Closing an energy window from both sides: 11 electrons in 8 orbitals of Ni(CN)H⁺

Ni(CN)H⁺, linear at the metal. It lies along z. Bond lengths in Å: C–N 1.17. We keep 11 electrons in 8 delocalized ROHF/def2-SVP orbitals of the doublet, named by their main parts, and freeze the other 30. Filled in the mean field: 1 = sp(C) − sp(N), 2 = dxz(Ni), 3 = sp(C) + sp(N), 4 = dx²−y²(Ni), 5 = πx(C–N). Half filled: 6 = πy(C–N). Empty: 7 = πx*(C–N), 8 = πy*(C–N).

H = Σ h_pq E_pq + ½ Σ (pq|rs)(E_pq E_rs − δ_qr E_ps), where E_pq = a_p†a_q + b_p†b_q, and a and b annihilate up and down electrons. Our bounds are for this finite model, defined by these rounded integrals, with h_pq = h_qp, (pq|rs) = (qp|rs) = (rs|pq) and all others zero. Repulsion integrals under 4 were replaced by their mean field. All energies are in millihartree.
h11 = −4704, h22 = −5451, h33 = −4436, h44 = −5365, h55 = −4498, h66 = −4470, h77 = −4208, h88 = −4217, h13 = −176, h14 = −9, h25 = 226, h27 = 93, h34 = −20, h57 = −19, h68 = −22
(11|11) = 524, (11|22) = 335, (11|33) = 424, (11|44) = 312, (11|55) = 416, (11|66) = 418, (11|77) = 468, (11|88) = 474, (22|22) = 933, (22|33) = 224, (22|44) = 895, (22|55) = 268, (22|66) = 227, (22|77) = 260, (22|88) = 263, (33|33) = 595, (33|44) = 206, (33|55) = 465, (33|66) = 487, (33|77) = 483, (33|88) = 470, (44|44) = 1010, (44|55) = 246, (44|66) = 209, (44|77) = 238, (44|88) = 244, (55|55) = 521, (55|66) = 496, (55|77) = 517, (55|88) = 476, (66|66) = 562, (66|77) = 495, (66|88) = 526, (77|77) = 550, (77|88) = 505, (88|88) = 548
(12|12) = 8, (13|13) = 164, (15|15) = 28, (16|16) = 29, (17|17) = 63, (18|18) = 65, (24|24) = 37, (25|25) = 54, (27|27) = 15, (35|35) = 34, (36|36) = 38, (37|37) = 43, (38|38) = 40, (56|56) = 22, (57|57) = 150, (58|58) = 14, (67|67) = 15, (68|68) = 151, (78|78) = 22
(11|13) = 79, (11|25) = 26, (11|27) = 25, (11|57) = 50, (11|68) = 50, (22|13) = 92, (22|14) = 4, (22|25) = −164, (22|27) = −51, (22|34) = 6, (22|57) = 63, (22|68) = 52, (33|13) = −130, (33|25) = 51, (33|27) = −6, (33|57) = −109, (33|68) = −109, (44|13) = 88, (44|14) = 5, (44|25) = −160, (44|27) = −50, (44|34) = 7, (44|57) = 60, (44|68) = 51, (55|13) = −43, (55|25) = 55, (55|27) = 5, (55|57) = −49, (55|68) = −41, (66|13) = −60, (66|25) = 59, (66|27) = 5, (66|57) = −58, (66|68) = −65, (77|13) = −17, (77|25) = 60, (77|27) = 17, (77|57) = −18, (77|68) = −16, (88|25) = 51, (88|27) = 17, (88|57) = −4
(12|15) = 10, (12|17) = 13, (12|23) = 4, (12|24) = 4, (12|37) = 9, (13|25) = −22, (13|27) = 24, (13|57) = 123, (13|68) = 123, (15|17) = 13, (15|35) = −11, (15|37) = 29, (16|18) = 13, (16|36) = −14, (16|38) = 30, (17|23) = 11, (17|35) = 35, (17|37) = −8, (18|36) = 35, (18|38) = −4, (23|35) = 7, (24|45) = −9, (24|47) = −4, (25|27) = 17, (25|57) = −16, (25|68) = −13, (26|56) = 4, (26|78) = 4, (27|57) = 30, (27|68) = 24, (35|37) = −28, (36|38) = −28, (56|67) = −5, (56|78) = 18, (57|68) = 121, (58|67) = 15

We want a narrow window on the energy E of the lowest doublet. Is the lower bound or the trial state more at fault? The variational 2-RDM (two-electron reduced density matrix) lower bound, or bootstrap, is a semidefinite program. Its unknowns are the one- and two-body moments (expectation values), and it minimizes ⟨H⟩ under conditions that the true state meets. The moments that it finds, the minimizer, need not be those of any state. They can be taken real, and averaged over spin rotations and the changes of orbitals' signs that leave H unchanged. For an open shell, averaging over rotations makes the program smaller but the bound weaker. We start with the sum rules ⟨N⟩ = 11, ⟨E_pq N⟩ = 11⟨E_pq⟩ and ⟨S²⟩ = ¾, and with ⟨O†O⟩ ≥ 0 for every O that removes two electrons (the P condition), adds two (Q) or moves one (G). At each step we try further conditions, going on to larger ones, up to a limit, if none gains much. We shortlist them by their results, and from that list keep the cheapest that gains at least half as much as the best. We then try some larger trial states, and take the smallest that would gain more than that condition did. As if full CI were out of reach, we allow at most 856 coefficients.

For orbital 1, say, α1 = a1†a1, β1 = b1†b1, α1′ = 1 − α1, n1 = E11, q1 = n1 − 1, S1 is its spin, and z1, s1 and d1 project on zero, single and double occupation. A configuration lists the number of electrons in each orbital. The upper bound comes from a cheap configuration-interaction (CI) trial state, here CI in the configurations 22222100, 22220120, 22221011, 02222102, 02222120, 12122201, 22022120, 21221120 and 22022102, at −31753.126. Its main configurations, with their weights rounded down, are 22222100 95.0%, 22220120 2.0%, 22221011 1.7%, 12122201 0.39%, 02222102 0.25%, 02222120 0.16%. We start from the minimizer's likeliest configuration, and add others, now and later, in order of their gains in perturbation theory. Numbers are computed in floating point unless they are called proved. Proved bounds are rounded outwards. Unproved energies and gains can be off by 1 in their last digit, as we round them so that they add up. Working uses the printed numbers, an expectation value given without working uses the unrounded moments, and a 0 may be a small number rounded.

Step 1. P, Q and G give −31789.358, which leaves a gap of 36.232. We show a few of the moments, rounded, in units of 10⁻⁴. We mostly pick ones that differ a lot from the trial state's, or that a test below depends on.
moment | meaning | trial state | minimizer
d7 | πx*(C–N) doubly occupied | 245 | 326
d8 | πy*(C–N) doubly occupied | 37 | 328
q6 | excess electrons in πy(C–N) | −135 | 4765
s6 | πy(C–N) singly occupied | 9785 | 5003
S5·S7 | spin correlation of πx(C–N) and πx*(C–N) | −124 | −199
S6·S8 | spin correlation of πy(C–N) and πy*(C–N) | 0 | −221
E86² | a pair from πy(C–N) to πy*(C–N) | 0 | −2056
Against the trial state, the minimizer changes the terms of H that move no electrons by +48.10. Among the others, it saves most on moving a pair from πy(C–N) to πy*(C–N) (−31.05), then two electrons from πx(C–N) and πy(C–N) to πx*(C–N) and πy*(C–N) (−28.54).

Erdahl's T1 condition is ⟨O†O + OO†⟩ ≥ 0 for any sum O of products of three annihilators. The three-body terms cancel. T2 is like T1, but for products of a creator followed by two annihilators. The negative eigenvalues of the whole T1 matrix, over spin orbitals, add up to −6314 in those units, with most weight on products of the orbitals 157 (10%), 168 (9%), 368 (8%) and 357 (7%). Those of T2 add up to −20906, led by 7†68 (5%), 8†57 (5%), 8†68 (4%) and 7†57 (4%).

To find the numbered tests, we scan thousands of simple inequalities at the minimizer, and pick a few that it breaks, favouring short ones with a large estimated gain.

(1) The spin of πx*(C–N) can't pair fully with orbital 1 and πx(C–N) at once. They have spin j ≤ 1, and its product with a spin ½ is at least −(j + 1)/2. So S7·(S1 + S5) ≥ −s7.
⟨s7 + S1·S7 + S5·S7⟩ = 29 + (−11) + (−199) = −181, which is impossible. The trial state gives 51. Mixing in 181/232 ≈ 78% of the trial state would repair it, so alone it can close at most that much of the gap.

(2) X = α6 + α8 − β8 takes integer values, so X(X − 1) ≥ 0.
⟨½X(X − 1)⟩ = ⟨β8 + α6α8 − α6β8 − α8β8⟩ = 357 + 1 − 148 − 328 = −118, which is impossible. The trial state gives 107.

Three sets in braces give the orbitals for each of O's three factors. We can ask that a few orbitals have a positive reduced density matrix, with only the electron numbers and spins that the other orbitals can complete. Its higher moments are new unknowns, shared with any other condition on those orbitals.
A condition's cost is its number of Lagrange multipliers: one for an equation or inequality, and r(r + 1)/2 for each spin block with r rows, which makes 6304 for P, Q and G. Its least eigenvalue is that of its matrix at the current minimizer, in the moments' units, with a row for each distinct product of operators. Its gain is the rise in the bound when we add it and solve again. A density matrix has a row for each allowed state. Higher moments are chosen to make the least eigenvalue as large as possible, even where kept conditions share them.
To search for good orbitals for a type of condition, we estimate the gains of many choices, solve with up to three of the most promising, and list the best. Other candidates may just take the orbitals of a numbered test. In all we solve with 7 conditions, and list 5.
condition | cost | least eigenvalue | gain
(1) alone | 1 | – | 0.720
(2) for every choice of orbitals | 56 | – | 1.593
density matrix of {6,7,8} | 104 | −15 | 5.457
T1 on {7,8}{1,5,6}{1,5,6} | 192 | −133 | 5.836
T2 on {7,8}†{5,6}{6,7,8} | 308 | −215 | 7.551
We keep the density matrix of {6,7,8}, and the gap falls to 30.775.

We can also lower the upper bound. The trial state has 12 coefficients, one for each spin-adapted configuration, and we try some with more.
trial state | coefficients | fall in energy
the same CI with 22022201 and 21222011 added | 15 | 1.515
CI with a fixed number of electrons in each group of orbitals (2 in {1,7}, 2 in {2}, 2 in {3,8}, 2 in {4}, 3 in {5,6}) | 34 | −52.470
CISDT (up to three electrons moved from 22222100) | 608 | 4.544
CI with at most three singly occupied orbitals | 728 | 4.353
The condition gained more, so the trial state stays.

Step 2. The unit is now 10⁻³.
moment | meaning | trial state | minimizer
d7 | πx*(C–N) doubly occupied | 24 | 37
q6 | excess electrons in πy(C–N) | −14 | 403
s6 | πy(C–N) singly occupied | 979 | 543
z1 | orbital 1 empty | 4 | 15
E86² | a pair from πy(C–N) to πy*(C–N) | 0 | −179

The negative eigenvalues of T1 add up to −422, led by 168 (11%), 157 (10%), 178 (9%) and 368 (9%). Those of T2 add up to −1042, led by 8†57 (7%), 7†57 (6%), 7†67 (5%) and 7†78 (5%).

(3) The spin of orbital 3 can couple to orbital 1 only while that holds one electron, and S1·S3 is −¾ in a singlet and ¼ in a triplet. So S1·S3 ≥ −¾ s1.
⟨¾ s1 + S1·S3⟩ = ¾(4) + (−7) = −4, which is impossible. The trial state gives 0.

(4) W = 2 S5·S7 + S7·S8 vanishes unless πx*(C–N) has an unpaired electron. If only orbital 5 has one too, W ≥ −3/2, and if only 8 has, W ≥ −¾. If both have, W is ¾ in the quartet and −¾ ± ½√3 in the doublets. So, rounding down, W ≥ −(13/8) s7.
⟨(13/8) s7 + 2 S5·S7 + S7·S8⟩ = (13/8)(2) + 2(−16) + 0 = −28.75, which is impossible. The trial state gives 0.3.

Braces limit O to some orbitals. Doublet or quartet limits O to that spin.
We solve with 17 conditions, and list 9. From a long list like this one we also drop some at random, but never the best of all.
condition | cost | least eigenvalue | gain
(3) alone | 1 | – | 0.222
density matrix of {1,3} | 15 | −2.3 | 0.394
density matrix of {5,7,8} | 104 | −0.96 | 2.431
quartet T2 on {5,6,7,8} | 300 | −14 | 3.672
T2 on {7,8}†{5,6}{6,7,8} | 308 | −12 | 2.969
(4) for every choice of orbitals | 336 | – | 0.941
T2 on {5,7,8}†{2,5,7}{6,7,8} | 1626 | −15 | 4.040
density matrices of {2,5,7,8} and {5,6,7,8} | 1694 | −0.66 | 17.436
T1 on {1,3,5,6,7,8} | 2695 | −22 | 9.210
We keep the density matrices of {2,5,7,8} and {5,6,7,8}, and the gap falls to 13.339.

trial state | coefficients | fall in energy
the same CI with 22022201, 21222011, 22220021 and 22222001 added | 17 | 2.251
multireference CISD (up to two electrons moved from 22222100 or 22220120) | 336 | 3.569
multireference CISD (up to two electrons moved from 22222100, 22220120 or 22221011) | 468 | 4.416
CI with at most three singly occupied orbitals | 728 | 4.353
The condition gained more, so the trial state stays.

Step 3. The unit is now 10⁻⁴.
moment | meaning | trial state | minimizer
q6 | excess electrons in πy(C–N) | −135 | 7462
s6 | πy(C–N) singly occupied | 9785 | 2051
z1 | orbital 1 empty | 42 | 94
S3·S8 | spin correlation of orbital 3 and πy*(C–N) | 3 | 50
E86² | a pair from πy(C–N) to πy*(C–N) | 0 | −2426
Against the trial state, the minimizer changes the terms of H that move no electrons by +39.65. Among the others, it saves most on moving a pair from πy(C–N) to πy*(C–N) (−36.63), then an electron from dxz(Ni) to πx(C–N) (−13.98).

The negative eigenvalues of T1 add up to −561, led by 178 (30%), 368 (13%), 177 (11%) and 157 (9%). Those of T2 add up to −1828, led by 3†17 (17%), 1†13 (11%), 1†17 (9%) and 1†18 (7%).

(5) Let T = S1 + S3, the spin of orbitals 1 and 3, and R = S − T. They must couple to spin ½, so T·S = ½(S² + T² − R²) is 0 if T² = 0, and otherwise has these ranges: T² = ¾, −¼ to ¾; T² = 2, −½ to 1. So T² − T·S ≥ 0.
⟨T·R⟩ = ⟨S1·S2 + S1·S4 + S1·S5 + S1·S6 + S1·S7 + S1·S8 + S2·S3 + S3·S4 + S3·S5 + S3·S6 + S3·S7 + S3·S8⟩ = 0 + 0 + 0 + 4 + (−3) + 3 + 0 + 0 + 4 + 1 + 18 + 50 = 77
With T·S = T² + T·R, ⟨T² − T·S⟩ = ⟨−T·R⟩ = −77, which is impossible. The trial state gives 0.3.

(6) X = α1′ + β2′ + α3′ − β1′ takes integer values, so X(X − 1) ≥ 0.
⟨½X(X − 1)⟩ = ⟨β1′ − α1′β1′ + α1′β2′ − β1′β2′ + α1′α3′ − β1′α3′ + β2′α3′⟩ = 107 − 94 + 1 − 1 + 33 − 71 + 0 = −25, which is impossible. The trial state gives 0.2.

We solve with 17 conditions, and list 9.
condition | cost | least eigenvalue | gain
(5) alone | 1 | – | 0.630
(5) for every choice of orbitals | 28 | – | 0.703
T2 on {1}†{1,3}{1,6,8} | 81 | −24 | 0.242
T2 on {1,3}†{1,3}{1,8} | 126 | −38 | 0.522
(6) for every choice of orbitals | 336 | – | 0.175
density matrix of {1,3,5,7} | 847 | −1.8 | 1.777
T1 on {1,3,5,6,7,8} | 2695 | −44 | 0.301
T1 on {1,2,3,5,6,7,8} | 6958 | −46 | 0.531
all of T1 | 15792 | −46 | 0.531
The last addition has cut the gain of T1 on {1,3,5,6,7,8} from 9.210 to 0.301. We keep the density matrix of {1,3,5,7}, and the gap falls to 11.562.

trial state | coefficients | fall in energy
the same CI with 22022201, 21222011, 22220021 and 22222001 added | 17 | 2.251
CISD (up to two electrons moved from 22222100) | 208 | 2.806
multireference CISD (up to two electrons moved from 22222100 or 22220120) | 336 | 3.569
CISDT (up to three electrons moved from 22222100) | 608 | 4.544
We move to the same CI with 22022201, 21222011, 22220021 and 22222001 added, at −31755.377, and the gap falls to 9.311.

Step 4.
moment | meaning | trial state | minimizer
q6 | excess electrons in πy(C–N) | −153 | 5402
s6 | πy(C–N) singly occupied | 9754 | 4130
z1 | orbital 1 empty | 41 | 81
S1·S6 | spin correlation of orbital 1 and πy(C–N) | 0 | 28
E86² | a pair from πy(C–N) to πy*(C–N) | 0 | −1790

The negative eigenvalues of T1 add up to −83, led by 178 (32%), 378 (16%), 177 (15%) and 188 (12%). Those of T2 add up to −261, led by 1†16 (18%), 1†18 (10%), 1†13 (9%) and 3†38 (7%).

(7) W = S1·S3 − S1·S6 vanishes unless orbital 1 has an unpaired electron. If only orbital 3 has one too, W ≥ −¾, and if only 6 has, W ≥ −¼. If both have, W is 0 in the quartet and ±½√3 in the doublets. So, rounding down, W ≥ −⅞ s1.
⟨⅞ s1 + S1·S3 − S1·S6⟩ = ⅞(69) + (−50) − 28 ≈ −17.6, which is impossible. The trial state gives 4.7. So alone it can close at most 17.6/22.3 ≈ 79% of the gap.

We solve with 8 conditions, and list 6.
condition | cost | least eigenvalue | gain
(7) alone | 1 | – | 0.057
(5) for every choice of orbitals | 28 | – | 0.275
density matrix of {1,3,6,8} | 847 | −0.90 | 1.260
T1 on {1,2,3,5,6,7,8} | 6958 | −19 | 0.141
T2 on {1,3,5,6,7,8} | 27531 | −31 | 0.303
T2 on {1,3,5,6,7,8}†{1,3,7,8}{1,2,3,5,6,7,8} | 34806 | −31 | 0.360
We keep the density matrix of {1,3,6,8}, and the gap falls to 8.051.

trial state | coefficients | fall in energy
the same CI with 22021211, 12122021, 02222201 and 22221110 added | 24 | 0.918
CI with at most one singly occupied orbital | 168 | −22.821
multireference CISD (up to two electrons moved from 22222100, 22220120 or 22221011) | 468 | 2.165
CISDT (up to three electrons moved from 22222100) | 608 | 2.293
We move to multireference CISD (up to two electrons moved from 22222100, 22220120 or 22221011), at −31757.542, and the gap falls to 5.886.

We stop here, as the conditions' gains have become small next to their total so far.

T2′ extends T2 by letting each of its two squares add its own single annihilators, on any of the same orbitals, to O.
These four additions cost 3492. Leaving out each addition in turn would lose 0.000, 10.868, 1.105 and 1.260. So the density matrix of {6,7,8} could now be dropped. For comparison, with the last trial state, P, Q and G would leave 16.243 with all of T1 at a cost of 15792, or 4.081 with all of T2′ at a cost of 164856.

For the member of the multiplet with Sz = S, which S₊ annihilates, instead of the average over rotations, P, Q and G alone would cost 18200 and leave an energy gap of 13.299.

For the conditions that we kept, the Lagrange multipliers write H as a constant plus terms with nonnegative expectation values (a sum-of-squares certificate, too long to print). Rounding them and the trial state, checking in exact arithmetic and rounding the result outwards proves −31763.429 ≤ E ≤ −31757.541.
Evaluating the certificate in the trial state shows where the remaining gap is, rounded so as to add up: 0.469 in P, 0.452 in Q, 2.638 in G, 0.001 in the density matrix of {6,7,8}, 1.449 in the density matrices of {2,5,7,8} and {5,6,7,8}, 0.385 in the density matrix of {1,3,5,7} and 0.492 in the density matrix of {1,3,6,8}. Full CI, which is affordable here, gives −31758.309, so 0.767 of the gap is the trial state's own error.